A moment bootstrap for the Hubbard model on a chain with four-rings and three sites per cell at n = 1

Spin-½ electrons move on an infinite one-dimensional lattice with sites A, B and C in each cell. Each cell's bonds, with the far end's cell offset in brackets, are of four types:
  α: A–C
  β: B–C
  γ: A–A(1)
  δ: C–C(1)
Coordination numbers are 3 for A, 1 for B, and 4 for C.

  H = −Σ_bonds t T_ij + Σ_sites (U/2) q_i²,

with T_ij = Σ_σ (c†_iσ c_jσ + h.c.) and q_i = n_i − 1. Here t = 1 and U = 5. There is n = 1 electron per site, and e is the ground-state energy per site. Which families of operators raise the lower bound on e most?

Bounds on e are rounded outwards (lower ones down, upper ones up). Gaps and percentages come from the rounded bounds.

For any operators O_a, the matrix ⟨O_a† O_b⟩ is positive semidefinite. The expectation values (moments) of a ground state averaged over the symmetries of H, particle–hole included, obey this. So the least energy of all symmetric moments that do, and that have the given density, is a lower bound, which a sum of squares certifies. Sites are named by position, so B1 is site B of cell 1. The equations of motion
  [c↑(A1), H] = −[c↑(A0) + c↑(C1) + c↑(A2)] + 5(n↓(A1) − ½) c↑(A1),
  [c↑(B0), H] = 5(n↓(B0) − ½) c↑(B0) − c↑(C0),
  [c↑(C1), H] = −[c↑(C0) + c↑(A1) + c↑(B1) + c↑(C2)] + 5(n↓(C1) − ½) c↑(C1)
suggest which O to try.

Positive density matrices on single bonds, kept throughout, give e ≥ −1.6951. At that optimum the amplitudes g = ⟨c†_i↑ c_j↑⟩ around site C have Σg² = 4 × 0.4527² ≈ 0.820, above Pauli's limit ⟨n↑⟩(1 − ⟨n↑⟩) = 0.500 × 0.500 ≈ 0.250. Operators are taken from windows: those of radius 0 and 1, counted in bonds, around the sites A0 B0 C0 A1 C1 hold 5 and 10 sites. Taking as O every c_i and c†_i in the largest window gives −1.1112. That optimum has Σg² = 0.235² + 0.236² + 2 × 0.229² ≈ 0.216. The site is empty, spin up, spin down or doubly occupied with probabilities 0.030, 0.470, 0.470 and 0.030, for which Cauchy–Schwarz allows 0.470(√0.030 + √0.030)² ≈ 0.056, so no state has these moments. Adding b_iσ = (2n_i,−σ − 1)c_iσ gives −0.6949.

Upper bounds come from trial states. Uncorrelated sites, filled at random so as to minimize just the on-site terms, have energy 0. A Hartree–Fock state in a doubled cell (local spins up to 0.46, hardly any net spin) gives e ≤ −0.4763. Matrix-product states of bond dimension 16, 40 and 100 give e ≤ −0.5394, −0.5525 and −0.5552. A gap is the distance from a lower bound to −0.5552, relative to the energy 0.5552 gained over the uncorrelated sites.

Each round now tries every remaining family and keeps the best. One-site operators fill the window of radius 1, and the others that of radius 0, which has 5 bonds. Here a pair i, j is a bond; a triple i, j, k is any three connected sites; l is two bonds from i; S is the spin. Adjoints and all spin components are included. The 3-site ρ is the density matrix of the sites A0 B0 C0, A0 C0 A1, A0 C0 C1, B0 C0 C1, A0 A1 A2 and C0 C1 C2. A ground state also has ⟨[H, O]⟩ = 0, which is tried for number-conserving O of low degree whose equation needs no new moments. Each entry is the rise of the rounded lower bound, in percent of the distance 0.1397 from −0.6949 to the upper bound, and 0 stands for anything under 0.05.
family | new moments at first | round 1 | round 2 | round 3 | round 4 | round 5 | round 6
{n_i, n_i², S_i, c†_i c_j} | 85 | 0 | 0 | 0 | 0.1 | 0 | 0.1
{c_i c_i, c_i c_j} | 29 | 0 | 0 | 0 | 0 | 0 | 0.1
q_i c_j | 54 | 2.4 | 3.2 | 0.9 | 0.5 | 0.6 | 0.7
S_i c_j | 61 | 27.6 | kept | kept | kept | kept | kept
c†_i c_j c_j | 50 | 2.1 | 3.3 | 1.4 | 0.7 | 0.9 | 0.8
S_i S_j | 16 | 0 | 0 | 0 | 0 | 0 | 0
S_i b_j | 61 | 13.5 | 10.4 | kept | kept | kept | kept
c†_i c_j c_k | 242 | 2.8 | 5.4 | 3.4 | 2.2 | kept | kept
c_i c_j c_k | 57 | 0 | 0 | 0 | 0 | 0 | 0
c_i c_l | 18 | 0 | 0 | 0 | 0 | 0 | 0
S_i c_l | 66 | 7.9 | 8.4 | 8.4 | kept | kept | kept
S_i S_l | 18 | 0 | 0 | 0 | 0 | 0 | 0
3-site ρ | 200 | 0.3 | 3.2 | 3.4 | 1.9 | 1.2 | 1.1
⟨[H, O]⟩ = 0 | 0 | 0.4 | 1.7 | 1.1 | 1.4 | 1.9 | kept
Once S_i c_j is in, the gain from 3-site ρ grows from 0.3% to 3.2%. Most of what q_i c_j offered in round 2 is also supplied by S_i b_j.

In the ladder each row adds to those above it. The last columns are some uncertified means at one optimum. Sums and limits use their unrounded values.
added | moments | largest matrix | seconds for this solve alone | lower bound | gap | T_ij on α | T_ij on β | T_ij on γ | T_ij on δ | S_i·S_j on α | Σg² | its Cauchy–Schwarz limit
bonds only | 27 | 4 | <0.1 | −1.6951 | 205% | 1.811 | 1.811 | 1.811 | 1.811 | −0.534 | 0.820 | 0.205
c_i | 33 | 10 | <0.1 | −1.1112 | 100% | 0.942 | 0.944 | 0.990 | 0.918 | −0.701 | 0.216 | 0.056
b_i | 51 | 20 | <0.1 | −0.6949 | 25% | 0.622 | 1.000 | 0.886 | 0.686 | −0.358 | 0.146 | 0.160
S_i c_j | 112 | 30 | <0.1 | −0.6563 | 18% | 0.572 | 0.988 | 0.927 | 0.671 | −0.161 | 0.138 | 0.158
S_i b_j | 186 | 40 | <0.1 | −0.6418 | 16% | 0.564 | 0.979 | 0.940 | 0.677 | −0.155 | 0.137 | 0.164
S_i c_l | 279 | 48 | <0.1 | −0.6301 | 13% | 0.529 | 1.009 | 0.952 | 0.654 | −0.129 | 0.135 | 0.164
c†_i c_j c_k | 648 | 84 | 0.4 | −0.6270 | 13% | 0.521 | 1.005 | 0.953 | 0.653 | −0.125 | 0.133 | 0.164
⟨[H, O]⟩ = 0 | 648 | 84 | 0.3 | −0.6244 | 12% | 0.492 | 1.007 | 0.956 | 0.628 | −0.124 | 0.128 | 0.159
3-site ρ | 739 | 84 | 0.7 | −0.6229 | 12% | 0.505 | 1.003 | 0.959 | 0.631 | −0.126 | 0.129 | 0.160
all the others at once | 958 | 104 | 1 | −0.6206 | 12% | 0.512 | 1.005 | 0.963 | 0.633 | −0.124 | 0.130 | 0.163
A spin with four neighbours has Σ_j S_i·S_j ≥ −1.5. In the row 'b_i', site C holds a spin with probability 0.800, which allows −1.200, yet the sum is −1.697. The later rows respect this to 0.01 at that site.

From the bound −0.6229 after round 6, leaving out c_i costs 0.1533; b_i costs 0.0795; S_i c_j costs 0.0209; S_i b_j costs 0.0140; S_i c_l costs 0.0089; ⟨[H, O]⟩ = 0 costs 0.0024; c†_i c_j c_k costs 0.0024; 3-site ρ costs 0.0015.

The gap 0.0654 of the best bound splits among the terms of H by the difference of their uncertified means:
term | coefficient per site | mean in the bound | in the best trial state | part of the gap
q_i² on A | 5/6 | 0.2003 | 0.1790 | −0.018
q_i² on B | 5/6 | 0.0955 | 0.1040 | 0.007
q_i² on C | 5/6 | 0.2048 | 0.2040 | −0.001
T_ij on α bonds | −1/3 | 0.5115 | 0.5420 | −0.010
T_ij on β bonds | −1/3 | 1.0049 | 1.0470 | −0.014
T_ij on γ bonds | −1/3 | 0.9635 | 0.7768 | 0.062
T_ij on δ bonds | −1/3 | 0.6332 | 0.5175 | 0.039

Result: −0.6206 ≤ e ≤ −0.5552, a gap of 12%. The best mean-field energy found, −0.4763, is too high by 0.0789 to 0.1443.